Replacing an exponential by a rational function for a Yukawa well in three dimensions

(a) A particle in three dimensions has H = −∇² + V with V = 2/r − 12e^(−r)/r (ħ²/2m = 1). E₀ is its lowest energy. Enclose E₀ using only rational arithmetic for the lower bound.
(b) As in (a), with V = 2/r − 36e^(−r)/r.

Bounds are rounded outwards (lower ones down, upper ones up). Gaps and percentages come from the rounded numbers as printed.

(a) The ground state has no node, so work among radial states. Here ∇²ψ = ψ″ + 2ψ′/r, with weight r².

For real W(r), integrating ‖ψ′ + Wψ‖² by parts gives H = A†A + U, with A = d/dr + W and U = V + div W − W², where div W = W′ + 2W/r (it is enough to treat ψ that vanish near r = 0). As A†A ≥ 0, E₀ ≥ inf U, and a number lies under U if the difference can be written with no negative term. Cutting the series of e^r makes the well deeper, so V may be replaced by a rational function under it.

With V ≥ 2/r − 12/(r + r²) and W = (47r + 61)/(12(r + 1)),
  div W − W² = −(2209r³ + 4606r² + 1297r − 1464)/(144r(r + 1)²)
  r(r + 1)²(U + 191/12) = 83r³/144 + 133r²/72 − 157r/144 + 1/6 = (r − 1/3)²(83r/144 + 133/108) + (r − 1/6)² + 1/486 ≥ 0
so E₀ ≥ −191/12 > −15.917.

With V ≥ 2/r − 12/(r + r² + r³/2) and W = (31r + 41)/(8(r + 1)),
  div W − W² = −(961r³ + 2046r² + 609r − 656)/(64r(r + 1)²)
  r(r + 1)²(r² + 2r + 2)(U + 241/16) = 3r⁵/64 + r⁴/4 + 637r³/64 + 245r²/32 − 141r/32 + 1/2 = (r − 1/5)²(3r³/64 + 43r²/160 + 8047r/800 + 598239/56000) + (2209/2240)(r − 319/1175)² ≥ 0
so E₀ ≥ −241/16 > −15.063.

Upper bound. With the true V, ψ = e^(−ar) has ⟨H⟩ = a² + 2a − 12a(2a/(2a + 1))², least near a = 4.85. For a = 19/4, E₀ ≤ 361/16 + 19/2 − 57(19/21)² = −34333/2352 < −14.597.

So −15.063 ≤ E₀ ≤ −14.597, a gap of 2.0% of the kinetic energy (23.5). Numerically (uncertified) E₀ ≈ −14.6132. On the same scale the lower bounds −15.917 and −15.063 miss it by 5.5% and 1.9%, and the upper by 0.069%.

(b) With V ≥ 2/r − 36/(r + r²) and W = (16r + 17)/(r + 1),
  div W − W² = −2(128r³ + 256r² + 112r − 17)/(r(r + 1)²)
  (r + 1)²(U + 256) = 2r ≥ 0
so E₀ ≥ −256.

With V ≥ 2/r − 36/(r + r² + r³/2) and W = (479r + 511)/(30(r + 1)),
  div W − W² = −(229441r³ + 460798r² + 202681r − 30660)/(900r(r + 1)²)
  r(r + 1)²(r² + 2r + 2)(U + 5101/20) = 26r⁵/225 + r⁴/3 + 7714r³/225 + 7193r²/225 − 938r/225 + 2/15 = (r − 1/16)²(26r³/225 + 313r²/900 + 5632r/225 + 512/15) + 17849r³/1920 + 4931r²/5120 ≥ 0
so E₀ ≥ −5101/20 = −255.05.

Upper bound. With the true V, ψ = e^(−ar) has ⟨H⟩ = a² + 2a − 36a(2a/(2a + 1))², least near a = 17.0. For a = 17, E₀ ≤ 289 + 34 − 612(34/35)² < −254.528.

So −255.050 ≤ E₀ ≤ −254.528, a gap of 0.18% of the kinetic energy (288). Numerically (uncertified) E₀ ≈ −254.5306. On the same scale the lower bounds −256.000 and −255.050 miss it by 0.51% and 0.18%, and the upper by 0.00090%.